The saturation field of the Hubbard model on a chain with four-rings and six sites per cell

Spin-½ electrons move on an infinite one-dimensional lattice with sites A, B, C, D, E and F in each cell. Each cell's bonds, with the far end's cell offset in brackets, are of three types:
  α: A–B, A–C, D–F, E–F
  β: B–D, B–E, C–D, C–E
  γ: F–A(1)
Each site has three bonds.

  H = −Σ_bonds t T_ij + Σ_sites (U/2) q_i²,

with T_ij = Σ_σ (c†_iσ c_jσ + h.c.) and q_i = n_i − 1. Here t = 1 and U = 16. There is n = 1 electron per site. A field adds −ω times the total Sᶻ. What is the least ω = ω_c at which the state with all spins up is a ground state?

Bounds are rounded outwards (lower ones down, upper ones up), and Lanczos's values of Δ up; a tiny safety margin can shift even round values. Percentages come from the printed bounds.

A lower bound on ω_c. The polarized state cannot hop, and is an eigenstate of H with energy 0 per site. If one flipped spin changes H by Δ, a dilute gas of them wins for ω < −Δ. Apply −S⁻_A + S⁻_B + S⁻_C − S⁻_D − S⁻_E + S⁻_F, summed over the cells R with phase exp(ikR) at k = 0. Lanczos's recursion from this state has the diagonal elements 0, 16, 16, 16, 2304/163 and squared couplings 12, 152/9, 784/171, 7824/931. Two vectors give Δ = 8 − √(64 + 12) ≤ −0.7177, and further ones −0.7617, −0.7624 and −0.7625.
A larger basis has every configuration, up to translation, that H reaches in a few steps from a flip within one site. With 154 of them, the lowest Δ is about −0.763 at k = 0, −0.760 at π/6, −0.753 at π/3, −0.742 at π/2, −0.729 at 2π/3, −0.717 at 5π/6 and −0.712 at π. At k = 0 the proved bounds are:
steps | configurations | ω_c is at least
1 | 24 | 0.7177
2 | 44 | 0.7619
3 | 62 | 0.7625
4 | 82 | 0.7626
Going on to 226 configurations adds nothing at this precision.
The flip can also fall apart. A hole at k = 0 changes H by at most 5.0000, and a distant down electron at k = 0 by at most 5.0000, which together prove nothing.

An upper bound. Spread the terms of one cell of H − ωSᶻ over equivalent places in a cluster operator h, or in several (I, II, …). The whole is then a positive sum of symmetric copies of these, so if all spins up is lowest in each, it is an exact ground state. The table has the least ω for which this was proved, with each type of term's total shared equally and with the shares optimized. In equal sharing, each of several clusters counts once for every symmetric copy that it has per cell. The equivalent sites are A ~ F and B ~ C ~ D ~ E. Sites are named by position, so B1 is site B of cell 1.
row | sites | bonds | equal weights | optimized | excess over 0.7626 | seconds
(a) | B0 D0; A0 B0; F0 A1 | 1β; 1α; 1γ | 2.001 | 2.001 | 162% | <0.1
(b) | A0 B0 D0; D0 F0 A1 | 1α 1β; 1α 1γ | 1.819 | 1.305 | 71% | 0.2
(c) | B0 D0 F0 A1 | 1α 1β 1γ | 2.138 | 1.229 | 61% | 0.1
(d) | B0 D0 E0 F0 A1 | 2α 2β 1γ | 1.404 | 0.983 | 29% | 0.2
(e) | B0 C0 D0 E0 F0 A1 | 2α 4β 1γ | 1.643 | 0.799 | 4.8% | 0.7
(f) | A0 B0 C0 D0 E0 F0 A1 | 4α 4β 1γ | 0.984 | 0.768 | 0.71% | 2

Row (a), with sites numbered from 1 as listed, has bonds β 12 in I, α 12 in II and γ 12 in III. At ω = 2.01, take
  h on I = −4 T_12 + 21.333(q_1² + q_2²)/2 − 5.36(Sᶻ_1 + Sᶻ_2)/2.
  h on II = −4 T_12 + 10.667 q_1² + 10.667 q_2² − 2.68 Sᶻ_1 − 2.68 Sᶻ_2.
  h on III = −T_12 + 5.333(q_1² + q_2²)/2 − 1.34(Sᶻ_1 + Sᶻ_2)/2.
All spins up has −2.68, −2.68 and −0.67. With Sᶻ lower by ½, 1, 3/2, … the lowest levels exceed that by about 8.01, 0.01, 10.69, 5.36 on I; 8.01, 0.01, 10.69, 5.36 on II; 2.00, 0.003, 2.67, 1.34 on III. So ω_c ≤ 2.01. The table's 2.001 has a separate certificate, not shown, with less rounded coefficients.

Row (b) has bonds α 12, β 23 in I and α 12, γ 23 in II. At ω = 1.31, take
  h on I = −3.247 T_12 − 4 T_23 + 6.191 q_1² + 30.879 q_2² + 1.176 q_3² − 1.434 Sᶻ_1 − 3.008 Sᶻ_2 − 1.98 Sᶻ_3.
  h on II = −0.753 T_12 − T_23 + 8.407 q_2² + 1.402 q_3² − 0.055 q_1² − 0.765 Sᶻ_2 − 0.421 Sᶻ_3 − 0.252 Sᶻ_1.
All spins up has −3.211 and −0.719. The levels exceed that by about 1.61, 0.008, 2.21, 1.32, 6.04, 6.42 on I; 0.002, 0.003, 0.12, 0.24, 1.18, 1.44 on II. So ω_c ≤ 1.31. The table's 1.305 has a separate certificate.

Row (d) has bonds α 24 34, β 12 13, γ 45. At ω = 0.99, take
  h = −4(T_24 + T_34)/2 − 4(T_12 + T_13)/2 − T_45 + 16.067 q_4² − 0.067 q_5² + 15.27 q_1² + 16.73(q_2² + q_3²)/2 − 1.712 Sᶻ_4 − 0.268 Sᶻ_5 − 1.364 Sᶻ_1 − 2.596(Sᶻ_2 + Sᶻ_3)/2.
All spins up has −2.97. The levels exceed that by about 0.004, 0.01, 0.06, 0.20, 0.89, 1.05, 2.88, 3.09, 5.67, 5.94. So ω_c ≤ 0.99. The table's 0.983 has a separate certificate.

Row (e) has bonds α 35 45, β 13 14 23 24, γ 56. At ω = 0.8, take
  h = −4(T_35 + T_45)/2 − 4(T_13 + T_14 + T_23 + T_24)/4 − T_56 + 16.065 q_5² − 0.065 q_6² + 3.801(q_1² + q_2²)/2 + 28.199(q_3² + q_4²)/2 − 1.345 Sᶻ_5 − 0.255 Sᶻ_6 − 1.074(Sᶻ_1 + Sᶻ_2)/2 − 2.126(Sᶻ_3 + Sᶻ_4)/2.
All spins up has −2.4. The levels exceed that by about 0.0004, 0.001, 0.04, 0.15, 0.41, 0.52, 1.07, 1.27, 2.39, 2.56, 4.54, 4.80. So ω_c ≤ 0.8. The table's 0.799 has a separate certificate.

Row (f) is best, and equal weights reach only 0.984. Result: 0.7626 ≤ ω_c ≤ 0.768. So no larger complex can lie more than 0.0054 per flip below the best of the trial states. The upper bound comes from row (f), by a separate certificate that is not shown.